6 + 4 + 4 unequal charges on the sphere S² with the logarithmic repulsion −ln r

14 classical particles lie on the unit sphere in ℝ³: 6 of kind A with charge q = 1, 4 of kind B with charge q = 3 and 4 of kind C with charge q = 10. A pair at chord distance r has the energy qq′ times −ln r. Enclose the lowest total energy E₀.

Bounds are rounded outwards (lower ones down, upper ones up). Unless stated otherwise, gaps come from the printed bounds.

With t = x·y = 1 − r²/2, two unit charges have f(t) = −½ ln(2 − 2t). The zonal polynomials of S² are P₁ = t, P₂ = (3t² − 1)/2, P₃ = (5t³ − 3t)/2, P₄ = (35t⁴ − 30t² + 3)/8, … By the addition theorem, Σ_ij z_i z_j P_k(t_ij) ≥ 0 for any weights z.

First take z = q. Then any h = Σ c_k P_k ≤ f with c₁, c₂, … ≥ 0 gives E₀ ≥ [3364c₀ − 442h(1)]/2, as Σq = 58 and Σq² = 442. That is the Delsarte–Yudin problem for M = 1682/221 ≈ 7.611 equal particles. If their low multipoles vanished, a particle's partners would have Σ t^j = M⟨t^j⟩ − 1, with the uniform average ⟨t^j⟩, that is −1, 1.537, −1, 0.5222, … The best h of degree m touches f at the nodes t of their Gauss or Radau rule, with weights w, and proves 221 Σ w f. The table uses the unrounded t and w.
m | t (w) | f(t) | lower bound
1 | −0.151 (6.61) | −0.4170 | −609.3
2 | −1 (1.49), 0.096 (5.12) | −0.6931, −0.2963 | −563.6
3 | −0.752 (2.43), 0.198 (4.18) | −0.6269, −0.2364 | −555.1

A single h touches f at the same t for all pairs, whatever their charges. Instead give pairs of the kinds a and b their own h_ab = c_ab + Σ G_k[a, b] P_k ≤ f. If the matrices G_k are positive semidefinite, each multipole term T_k = ½ Σ_ij q_i q_j G_k[a_i, a_j] P_k(t_ij) is nonnegative, and E is a constant plus Σ_pairs qq′(f − h_ab) + Σ T_k. A certificate of degree 3, checked in interval arithmetic, is
h_AA = −0.25442 + 0.6769 P₁ + 0.3008 P₂ + 0.1814 P₃
h_AB = −0.24762 + 0.6597 P₁ + 0.2808 P₂ + 0.1404 P₃
h_AC = −0.25455 + 0.5904 P₁ + 0.1925 P₂ + 0.054 P₃
h_BB = −0.2456 + 0.643 P₁ + 0.2622 P₂ + 0.1087 P₃
h_BC = −0.25955 + 0.5754 P₁ + 0.1797 P₂ + 0.0418 P₃
h_CC = −0.28536 + 0.515 P₁ + 0.1232 P₂ + 0.0161 P₃
The G_k pass an exact positivity test, with determinants 2.0×10⁻⁹, 1.6×10⁻¹⁰, 1.5×10⁻¹⁰. The constant is qq′c_ab for each pair, less ½q² Σ_k G_k[a, a] for each particle:
E₀ ≥ 15 × (−0.25442) + 72 × (−0.24762) + 240 × (−0.25455) + 54 × (−0.2456) + 480 × (−0.25955) + 600 × (−0.28536) − 3 × 1.1591 − 18 × 1.0139 − 200 × 0.6543 = −544.38684.

Semidefinite programs give the best certificates. The middle columns are the dual optimum's nearest shell with at least 0.05 partners, as t (partners), and are uncertified.
degree | A around A | A around B | A around C | B around B | B around C | C around C | lower bound | seconds
1 | 0.101 (5) | 0.068 (6) | −0.068 (6) | 0.034 (3) | −0.107 (4) | −0.268 (3) | −605.7 | 0.07
2 | 0.466 (4.81) | 0.42 (5.06) | 0.216 (4.18) | 0.37 (3) | 0.154 (2.74) | −0.118 (2.7) | −557.5 | 0.1
3 | 0.712 (5) | 0.657 (3.06) | 0.322 (3.05) | 0.597 (1.44) | 0.252 (2.68) | −0.092 (2.44) | −544.35 | 0.1
4 | 0.787 (4.47) | 0.713 (1.62) | 0.343 (3.51) | 0.629 (2.09) | 0.259 (2.42) | −0.106 (2.53) | −542.55 | 0.2
6 | 0.851 (2.64) | 0.753 (1.24) | 0.446 (2.93) | 0.646 (1.67) | 0.306 (2.23) | −0.081 (2.21) | −540.013 | 0.3
10 | 0.885 (0.77) | 0.777 (1.66) | 0.476 (3.06) | 0.64 (1.88) | 0.3 (1.88) | −0.086 (2.34) | −539.701 | 0.5
18 | 0.883 (0.68) | 0.778 (1.66) | 0.477 (3.11) | 0.643 (1.24) | 0.301 (2.32) | −0.088 (2.02) | −539.694 | 1.2

The best of 800 numerical descents (point group Cs) has its nearest pairs in these ranges (up to four in a row).
pairs | t (partners) | energy of all such pairs
A around A | 0.9 to 0.87 (1.67), 0.8 (0.33), 0.68 (0.67), 0.59 (0.67) | 4.080
A around B | 0.78 to 0.73 (2), 0.37 (0.5), −0.13 (0.5), −0.32 (0.5) | −16.137
A around C | 0.49 to 0.47 (1.75), 0.22 (0.25), 0.05 (0.25), −0.03 (0.5) | −82.416
B around B | 0.62 (0.5), 0.21 (0.5), −0.58 (1), −0.77 (1) | −22.542
B around C | 0.33 to 0.31 (2.5), −0.11 (0.5), −0.55 to −0.56 (0.5), −0.86 (0.5) | −143.673
C around C | −0.05 (2), −0.73 (0.5), −0.96 (0.5) | −278.769
So −539.694 ≤ E₀ ≤ −539.457. Relative to the correlation energy (the 257.3 saved over random positions), the gap is 6.1% with a single h of degree 3, and with matrices 26% at degree 1, 7.0% at 2, 1.9% at 3, 1.2% at 4, 0.22% at 6, 0.095% at 10 and 0.092% at 18.

From unrounded values, the last gap comes from T₇ (23%), T₉ (11%), T₈ (8%), T₆ (8%) and other terms, each no larger (50% in all). In the degree-18 certificate, the top eigenvectors of G₁, G₂, …, times the charges, weight a C 8.44, 5.74, 2.65, −0.01, −1.59, −1.82, −0.91, 0.49 times as much as an A, against the charge ratio 10.